Grand potential of free fermions on a two-dimensional net with coordination 3 and 4 at T = 1

The infinite net has sites A to E in each cell (r₁,r₂). The bonds are A–B, A–C, A–E(0,−1), B–C(1,0), B–D, C–D, C–E(−1,0), D–E and their translates, where a bare letter means cell 0. Spinless fermions hop with the one-particle matrix h, whose elements are −1 on every bond, with site energies 1 measured from the chemical potential. With Boltzmann's constant 1, bound W = 1/2 − T ln 2 − Ω, where Ω is the grand potential per site.

Bounds are rounded outwards (lower ones down, upper ones up), and the gaps between them come from the printed numbers.

Over h's eigenvalues ε, Ω = ⟨ε⟩/2 − T⟨ln 2cosh(ε/2T)⟩. So W is the mean of g(x) = ln cosh((1/2)√x) over the spectrum of x = h². As a sum of T ln(1 + x/ν²) over Matsubara frequencies ν, g has derivatives of alternating sign. The absolute entries of h map the site weights (2, 2, 3, 2, 2) to (9, 9, 11, 9, 9), at most 9/2 times as much, so x ≤ 81/4.

Summing the squares in a row of hᵏ gives the diagonal of h²ᵏ.
At A and E, h²: 4×1² = 4; h⁴: 4² + 4×2² + 5×1² = 37; h⁶: 2×10² + 9² + 8² + 6² + 6×3² + 2×2² + 7×1² = 450.
At B and D, h²: 4×1² = 4; h⁴: 4² + 5×2² + 3×1² = 39; h⁶: 3×10² + 9² + 2×6² + 3×3² + 4×2² + 4×1² = 500.
At C, h²: 5×1² = 5; h⁴: 5² + 6×2² + 4×1² = 53; h⁶: 13² + 4×10² + 2×6² + 6×3² + 6×1² = 701.

For k = 0, 1, …, the moments mₖ = ⟨xᵏ⟩ begin 1, 21/5, 41, 2601/5, 36557/5, 539801/5, 1641941, 127465681/5. The means of (81/4 − x)xᵏ begin 321/20, 881/20, 6201/20, 64453/20, 801913/20, 10885061/20.

A Gauss, Radau or Lobatto rule replaces the spectrum by a few weighted nodes with the same moments up to order K, fixing none, one or both ends of x's range as nodes. The others are the roots of a polynomial that is orthogonal under the weight which vanishes at those ends. The rule integrates a Hermite interpolant of g, whose remainder has one sign, so rules with a node at 0 give lower bounds and the others upper bounds.
K = 1: Lobatto gives (107/135) g(0) + (28/135) g(81/4), so W ≥ 0.325.
   Gauss gives g(21/5), so W ≤ 0.453.
K = 2: Radau gives (584/1025) g(0) + (441/1025) g(205/21), so W ≥ 0.392.
   Radau gives 0.9169 g(881/321) + 0.08314 g(81/4) ≈ 0.2840 + 0.1304, so W ≤ 0.415.
K = 3: Lobatto gives 0.48354 g(0) + 0.47371 g(6201/881) + 0.042754 g(81/4) ≈ 0 + 0.3323 + 0.0670, so W ≥ 0.3993.
   Gauss, from the roots of 146x² − 2175x + 3149, gives 0.77892 g(1.6251) + 0.22108 g(13.272) ≈ 0.14855 + 0.25518, so W ≤ 0.4038.
K = 4: Radau, from the roots of 3149x² − 58623x + 182246, gives 0.3574 g(0) + 0.48734 g(3.9446) + 0.15524 g(14.672) ≈ 0 + 0.20882 + 0.19304, so W ≥ 0.40186.
   Radau, from the roots of 303590x² − 3806583x + 4582673, gives 0.728739 g(1.34902) + 0.251215 g(11.1895) + 0.0200463 g(81/4) ≈ 0.116542 + 0.254742 + 0.031431, so W ≤ 0.40272.
K = 5: Lobatto, from the roots of x² − 16.73763x + 44.65043, gives 0.3201 g(0) + 0.494072 g(3.33030) + 0.1766930 g(13.40733) + 0.009166 g(81/4) ≈ 0 + 0.182209 + 0.205498 + 0.014371, so W ≥ 0.40207.
   Gauss, from the roots of 81423x³ − 1872505x² + 10026192x − 7693546, gives 0.61289 g(0.91866) + 0.26654 g(6.6791) + 0.12057 g(15.400) ≈ 0.06784 + 0.17906 + 0.15536, so W ≤ 0.40226.

Gaps are relative to the last row's midpoint, W ≈ 0.402, and K = 9 is skipped.
K | W ≥ | W ≤ | gap/W
6 | 0.402160 | 0.402202 | 0.010%
7 | 0.4021713 | 0.4021805 | 0.0023%
8 | 0.4021762 | 0.4021783 | 0.00052%
10 | 0.40217697 | 0.40217708 | 2.7×10⁻⁵%
These rules and 20 exact moments took 0.1 s. The high-temperature series begins 21/40 − 41/192 + 289/1600 − 621469/3225600 ≈ 0.2994. Over a range of T, K = 8 gives:
T | W ≥ | W ≤
4 | 0.128078 | 0.128079
2 | 0.240288 | 0.240289
1 | 0.402176 | 0.402179
1/2 | 0.56829 | 0.56872
1/4 | 0.6888 | 0.6951

Now reverse the hopping's sign on the A–B bonds.
At A, h²: 4×1² = 4; h⁴: 4² + 3×2² + 5×1² = 33; h⁶: 10² + 2×8² + 7² + 5×3² + 2×2² + 8×1² = 338.
At B, h²: 4×1² = 4; h⁴: 4² + 4×2² + 3×1² = 35; h⁶: 2×10² + 8² + 7² + 6² + 3×3² + 2² + 4×1² = 384.
At C, h²: 5×1² = 5; h⁴: 5² + 5×2² + 4×1² = 49; h⁶: 13² + 2×10² + 2×8² + 6² + 4×3² + 8×1² = 577.
At D, h²: 4×1² = 4; h⁴: 4² + 4×2² + 3×1² = 35; h⁶: 10² + 9² + 2×8² + 6² + 3×3² + 3×2² + 4×1² = 388.
At E, h²: 4×1² = 4; h⁴: 4² + 4×2² + 5×1² = 37; h⁶: 2×10² + 9² + 8² + 6² + 5×3² + 8×1² = 434.
The moments become 1, 21/5, 189/5, 2121/5, 25869/5, 326921/5, …, first differing at m₂. With the same K for both models, it takes K = 3 to prove that this lowers Ω, by W ≥ 0.4041 against the old bound, W ≤ 0.4038.